An expectation value from energy bounds for a sextic potential on the line

(a) A particle on the line has H = −d²/dx² + V with V = x⁶/4 − x⁴/2 + 9x² (ħ²/2m = 1). E₀ is its lowest energy. Enclose ⟨x²⟩₀, the average in the eigenstate of energy E₀.
(b) As in (a), with V = 2x⁶ − x⁴/2 + 9x².
(c) As in (a), with V = 9x⁶ − x⁴/2 + 9x².

Bounds are rounded outwards (lower ones down, upper ones up). Gaps and percentages come from the rounded numbers as printed.

(a) The ground state has no node, so work among even states. By symmetry all formulas are written for x > 0.

If H + λO ≥ e, then E₀ + λ⟨O⟩₀ ≥ e. With an upper bound on E₀, each sign of λ bounds ⟨O⟩₀ from one side. Here O = x². The state ψ = e^(−ax²/2) has ⟨xⁿ⁺²⟩/⟨xⁿ⟩ = (n + 1)/(2a), and kinetic energy a/2. So ⟨H⟩ = a/2 + 15/(32a³) − 3/(8a²) + 9/(2a), which has a minimum near a = 2.97, and a = 3 gives E₀ ≤ 3/2 + 5/288 − 1/24 + 3/2 = 857/288 < 2.976.

For real W(x), integrating ‖ψ′ + Wψ‖² by parts gives H = A†A + U, with A = d/dx + W and U = V + W′ − W² (W(0) = 0 leaves no boundary term). As A†A ≥ 0, H ≥ inf U, and a number lies under U if the difference can be written with no negative term.

With λ = 2/3, V becomes x⁶/4 − x⁴/2 + 29x²/3. For W = 46x/15,
  W′ = 46/15 and W² = 2116x²/225
  U = x⁶/4 − x⁴/2 + 59x²/225 + 46/15
  U − 46/15 = x⁶/4 − x⁴/2 + 59x²/225 = (1/4)x²(x² − 1)² + 11x²/900 ≥ 0
so H + (2/3)O ≥ 46/15 > 3.066. Hence ⟨O⟩₀ ≥ (46/15 − 857/288)/(2/3) = 131/960 > 0.136.

With λ = −2/3, V becomes x⁶/4 − x⁴/2 + 25x²/3. For W = 71x/25,
  W′ = 71/25 and W² = 5041x²/625
  U = x⁶/4 − x⁴/2 + 502x²/1875 + 71/25
  U − 71/25 = x⁶/4 − x⁴/2 + 502x²/1875 = (1/4)x²(x² − 1)² + 133x²/7500 ≥ 0
so H − (2/3)O ≥ 71/25 = 2.84. Hence ⟨O⟩₀ ≤ (71/25 − 857/288)/(−2/3) = 977/4800 < 0.204.

So 0.136 ≤ ⟨x²⟩₀ ≤ 0.204, a gap of 29% of the observable's standard deviation (0.238). Numerically (uncertified) ⟨x²⟩₀ ≈ 0.1684. On the same scale the lower bound misses it by 14%, and the upper by 15%.

(b) Take ψ = (1 − 5x²/16)φ with φ = e^(−5x²/4), so that ψ′/φ = 25x³/32 − 25x/8. Averaging over the normalized φ², ⟨xⁿ⁺²⟩/⟨xⁿ⟩ = (n + 1)/5, so ⟨x²⟩ = 1/5, ⟨x⁴⟩ = 3/25, ⟨x⁶⟩ = 3/25, ⟨x⁸⟩ = 21/125 and ⟨x¹⁰⟩ = 189/625. Then
  norm = ⟨25x⁴/256 − 5x²/8 + 1⟩ = 3/256 − 1/8 + 1 = 227/256
  kinetic = ⟨625x⁶/1024 − 625x⁴/128 + 625x²/64⟩ = 75/1024 − 75/128 + 125/64 = 1475/1024
  potential = ⟨25x¹⁰/128 − 665x⁸/512 + 817x⁶/256 − 49x⁴/8 + 9x²⟩ = 189/3200 − 2793/12800 + 2451/6400 − 147/200 + 9/5 = 16497/12800
and E₀ ≤ (1475/1024 + 16497/12800)/(227/256) = 69869/22700 < 3.0780. That decimal is used below.

With λ = 2, V becomes 2x⁶ − x⁴/2 + 11x². For W = 9x³/50 + 167x/50,
  W′ = 27x²/50 + 167/50 and W² = 81x⁶/2500 + 1503x⁴/1250 + 27889x²/2500
  U = 4919x⁶/2500 − 1064x⁴/625 + 961x²/2500 + 167/50
  U − 167/50 = 4919x⁶/2500 − 1064x⁴/625 + 961x²/2500 = (4919/2500)x²(x² − 2128/4919)² + 7951x²/491900 ≥ 0
so H + 2O ≥ 167/50 = 3.34. Hence ⟨O⟩₀ ≥ (167/50 − 3.078)/2 = 131/1000 = 0.131.

With λ = −2, V becomes 2x⁶ − x⁴/2 + 7x². For W = x³/2 − 7x²/40 + 11x/4,
  W′ = 3x²/2 − 7x/20 + 11/4 and W² = x⁶/4 − 7x⁵/40 + 4449x⁴/1600 − 77x³/80 + 121x²/16
  U = 7x⁶/4 + 7x⁵/40 − 5249x⁴/1600 + 77x³/80 + 15x²/16 − 7x/20 + 11/4
  U − 1359/500 = (x − 4/5)²[x(x − 1/5)²(7x/4 + 147/40) + (2217/1280)(x − 1/6)² + 271x/32000 + 29/15360] + 7x⁴/256 + 93x³/8000 ≥ 0
so H − 2O ≥ 1359/500 = 2.718. Hence ⟨O⟩₀ ≤ (1359/500 − 3.078)/(−2) = 9/50 = 0.18.

So 0.131 ≤ ⟨x²⟩₀ ≤ 0.180, a gap of 23% of the observable's standard deviation (0.212). Numerically (uncertified) ⟨x²⟩₀ ≈ 0.1548. On the same scale the lower bound misses it by 11%, and the upper by 12%.

(c) The state ψ = e^(−ax²/2) has ⟨xⁿ⁺²⟩/⟨xⁿ⟩ = (n + 1)/(2a), and kinetic energy a/2. So ⟨H⟩ = a/2 + 135/(8a³) − 3/(8a²) + 9/(2a), which has a minimum near a = 3.91, and a = 4 gives E₀ ≤ 2 + 135/512 − 3/128 + 9/8 = 1723/512 < 3.366. That decimal is used below.

With λ = 7, V becomes 9x⁶ − x⁴/2 + 16x². For W = 6x³/5 − 9x²/25 + 21x/5,
  W′ = 18x²/5 − 18x/25 + 21/5 and W² = 36x⁶/25 − 108x⁵/125 + 6381x⁴/625 − 378x³/125 + 441x²/25
  U = 189x⁶/25 + 108x⁵/125 − 13387x⁴/1250 + 378x³/125 + 49x²/25 − 18x/25 + 21/5
  U − 62/15 = (x − 2/3)²[(x − 1/6)²(189x²/25 + 1683x/125 + 12001/2500) + 421x/7500 + 1499/90000] + 199x³/7500 + 401x²/22500 ≥ 0
so H + 7O ≥ 62/15 > 4.133. Hence ⟨O⟩₀ ≥ (62/15 − 3.366)/7 = 1151/10500 > 0.109.

With λ = −7, V becomes 9x⁶ − x⁴/2 + 2x². For W = 4x³/3 + 13x/6,
  W′ = 4x² + 13/6 and W² = 16x⁶/9 + 52x⁴/9 + 169x²/36
  U = 65x⁶/9 − 113x⁴/18 + 47x²/36 + 13/6
  U − 17/8 = 65x⁶/9 − 113x⁴/18 + 47x²/36 + 1/24 = (x² − 9/20)²(65x²/9 + 50/243) + 4x⁴/243 + 61x²/2160 ≥ 0
so H − 7O ≥ 17/8 = 2.125. Hence ⟨O⟩₀ ≤ (17/8 − 3.366)/(−7) = 1241/7000 < 0.178.

So 0.109 ≤ ⟨x²⟩₀ ≤ 0.178, a gap of 39% of the observable's standard deviation (0.177). Numerically (uncertified) ⟨x²⟩₀ ≈ 0.1330. On the same scale the lower bound misses it by 14%, and the upper by 25%.